Stability against breakup of charges (+4, −1, −1, −2) of masses (10, 1, 1, 1)

Four point charges move in continuous three-dimensional space, with H = Σ pᵢ²/2mᵢ + Σᵢ<ⱼ qᵢqⱼ/rᵢⱼ and ħ = 1. Particles 1 to 4 have charges +4, −1, −1, −2 and masses 10, 1, 1, 1. E is the bottom of the spectrum, at zero total momentum, with identical particles symmetric in space. Labels such as 12 name groups of particles. Is there a bound state, and by how much?

All bounds are rounded outwards (lower ones down, upper ones up). Percentages come from the printed numbers and, except the first trial function's, are rounded down.

By the HVZ theorem the continuum starts at the lowest breakup into two fragments. A trial energy proves binding only against lower bounds on those. A fragment with no attraction counts as 0, and a pair with attraction −g/r and ν = 1/mᵢ + 1/mⱼ has −g²/(2ν). Triples are bounded below by a verified local energy (Barta) or by their pairs. Upper bounds come from Gaussians or from their own breakups. Rounded outwards:
12, 13: g = 4, ν = 1.1, energy [−7.273, −7.272]
14: g = 8, ν = 1.1, energy [−29.091, −29.090]
123: [−12.422, −12.397], at least 70% below its pair 12
124, 134: [−31.392, −31.323], at least 7.6% below its pair 14

The breakups, up to symmetry, are:
fragments | their charges | energy
124 + 3 | +1, −1 | [−31.392, −31.323]
14 + 23 | +2, −2 | [−29.091, −29.090]
123 + 4 | +2, −2 | [−12.422, −12.397]
12 + 34 | +3, −3 | [−7.273, −7.272]
234 + 1 | −4, +4 | 0
The lowest is 124 + 3. If the lowest breakup has oppositely charged fragments, their 1/r tail binds them. Here every breakup is of that type. So the system is bound whatever a trial function gives.

A first trial function is exp(−Σ aᵢⱼrᵢⱼ²), with a₁₂ = a₁₃ = 0.75, a₁₄ = 15 and the rest zero. Its kinetic energy is (3/2)Σaν ≈ (3/2)(2 × 0.75 × 1.1 + 15 × 1.1) ≈ 27.2. Each ⟨1/r⟩ is √(8/(πΩ)), where Ω is the pair's resistance in a network of conductances aᵢⱼ: Ω₁₂ = Ω₁₃ = 1.333, Ω₁₄ = 0.06667, Ω₂₃ = 2.667, Ω₂₄ = Ω₃₄ = 1.400. The potential energy is −8 × 1.382 − 8 × 6.180 + 0.9771 + 4 × 1.349 ≈ −54.1. The total, about −26.9, is 14% short of −31.392.

Sums of such Gaussians, symmetrized and with every aᵢⱼ locally optimized as a random search adds terms, under a growing cap on their widths, give in ball arithmetic the upper bounds U. Margins are relative, and rounded down.
Gaussians | U | margin below −31.392 | below −31.323 (no proof) | seconds
1 | −27.2 | −13.4% | −13.2% | 0.03
3 | −31.4 | 0.0254% | 0.245% | 0.09
8 | −32.1 | 2.25% | 2.48% | 0.3
20 | −32.300 | 2.89% | 3.11% | 1.3
60 | −32.326 | 2.97% | 3.20% | 3.7
200 | −32.327 | 2.97% | 3.20% | 13

U first passes −31.392 with three Gaussians. The system is bound, by at least 0.935. A separate splitting of H into triples gives E ≥ −32.55, so the binding energy is at most 1.23.

In the last trial state (⟨1/r⟩ is rounded so as to raise the energy, and ⟨r⟩ is uncertified):
pairs | qᵢqⱼ | ⟨1/r⟩ | ⟨r⟩ | ⟨r⟩ of the pair alone
12, 13 | −4 | 1.9493 | 0.849 | 0.413
14 | −8 | 7.1229 | 0.212 | 0.206
23 | +1 | 1.0738 | 1.28 | –
24, 34 | +2 | 1.7123 | 0.886 | –